Quantum bond vibrations in a C₁₉H₁₃ skeleton with one five-membered ring, one six-membered ring, one seven-membered ring and one eight-membered ring

In a Su–Schrieffer–Heeger model without Coulomb terms, 19 π electrons in all, each of spin ½, move on 19 carbon atoms, bonded along 1–2–3–4–5–6–1, 3–16–15–14–13–12–11–4, 5–7–8–9–10–11, 13–19–18–17–14. The one-electron matrix h has −t on each of the 22 bonds, and each t is the coordinate of its own untruncated oscillator, with the potential (t − 1)²/κ and the quantum ω. In units of an unstrained bond's hopping, κ = 0.8 and ω = 0.1. Enclose the ground energy E, counted from the free oscillators' zero-point energy.

Bounds are rounded outwards (lower ones down, upper ones up), and both terms of a bond's energy are rounded so as to lower it. The tables' gaps come from the printed numbers.

At t = 1, det(x + h) = x(x − 1)(x¹⁷ + x¹⁶ − 21x¹⁵ − 21x¹⁴ + 179x¹³ + 177x¹² − 801x¹¹ − 773x¹⁰ + 2030x⁹ + 1884x⁸ − 2918x⁷ − 2562x⁶ + 2231x⁵ + 1821x⁴ − 760x³ − 570x² + 67x + 49). The occupied Hückel levels are −2.457, −2.200, −1.836, −1.597, −1.418, −1.153, −1.000, −0.805, −0.363, 0, the last singly, which give −25.658. A Lewis structure that doubles 1–6, 3–16, 4–5, 7–8, 9–10, 11–12, 13–19, 14–15, 17–18, at t = 1.8, gives E ≤ −9·2.8 = −25.2.

At any geometry the electrons' energy is at least −tr|X|, with X = h − μ, and tr|X| ≤ tr(A + XA⁻¹X)/2 for every matrix A > 0. That is quadratic in the t's, so H lies above a set of softened harmonic oscillators. For μ = 0 and a diagonal A, each atom adds −A/2. A bond gains −ct², with c the mean of 1/A on its two atoms, and its ground energy is −c/(1 − κc) + (ω/2)(√(1 − κc) − 1).
A = 2.3, as in McClelland's bound, gives E ≥ −19·1.15 − 22(0.6667 + 0.0097) = −36.7308. Better, take A = 2.2 on the 13 atoms with two bonds and 2.6 on the six atoms with three bonds:
eight bonds of type 2–2: c = 5/11, 1 − κc = 7/11, energy −0.7143 − 0.0102
ten bonds of type 2–3: c = 60/143, 1 − κc = 95/143, energy −0.6316 − 0.0093
four bonds of type 3–3: c = 5/13, 1 − κc = 9/13, energy −0.5556 − 0.0084
So E ≥ −(13·2.2 + 6·2.6)/2 − 8·0.7245 − 10·0.6409 − 4·0.564 = −36.561.

From above, relaxing the bonds to t = 1 + κp, with p the bond order, moves the levels to −3.54, −3.19, −2.73, −2.33, −2.15, −1.71, −1.46, −1.21, −0.68, −0.07, at an elastic cost of 6.238. From the unrounded levels, that determinant gives E ≤ −31.839, and mixing in states with one phonon and one electron–hole pair gives E ≤ −31.923 (30 ms). The tables give upper minus lower bound relative to the upper bound's gain over Hückel, here 6.265. The choice A = |X|, with μ at the Fermi level, makes the inequality exact at one geometry, but here μ lies on the half-filled level, so |X| is singular. The first two rows are worked above, and the last bound is a separate certificate with a full matrix A.
A | E ≥ | gap
a number | −36.7308 | 77%
by number of bonds | −36.561 | 74%
optimized (20 ms) | −32.415 | 7.9%

The optimized A leaves frequencies of 0.26 to 0.83 times ω. Against the determinant it loses 0.576, 30% of that in the potential's minimum and 70% in zero-point energy, while the phonon admixture gains 0.084. Uncertified:
bonds | relaxed t | mean t in the lower bound
1–2 | 1.51 | 1.51
1–6 | 1.55 | 1.54
2–3 | 1.52 | 1.50
3–4 | 1.44 | 1.43
3–16 | 1.30 | 1.32
4–5 | 1.44 | 1.44
4–11 | 1.34 | 1.33
5–6 | 1.48 | 1.47
5–7 | 1.35 | 1.35
7–8 | 1.63 | 1.62
8–9, 10–11 | 1.40 | 1.40
9–10 | 1.60 | 1.60
11–12 | 1.49 | 1.48
12–13 | 1.47 | 1.45
13–14 | 1.33 | 1.33
13–19 | 1.43 | 1.43
14–15 | 1.33 | 1.34
14–17 | 1.55 | 1.53
15–16 | 1.67 | 1.65
17–18 | 1.45 | 1.46
18–19 | 1.57 | 1.56

one change | range of relaxed t | E ≥, optimized A | E ≤ | gap
ω = 0.03 | as above | −32.118 | −31.865 | 4.1%
ω = 0.3 | as above | −33.151 | −32.064 | 17%
ω = 0.5 | as above | −33.809 | −32.180 | 25%
ω = 1 | as above | −35.295 | −32.409 | 43%
κ = 0.1 | 1.04 to 1.08 | −26.553 | −26.440 | 14%
κ = 0.2 | 1.09 to 1.16 | −27.402 | −27.222 | 12%
κ = 0.3 | 1.13 to 1.24 | −28.243 | −28.004 | 10%
κ = 1.2 | 1.41 to 2.04 | −35.766 | −35.081 | 7.3%
κ = 1.5 | 1.47 to 2.34 | −38.307 | −37.469 | 7.1%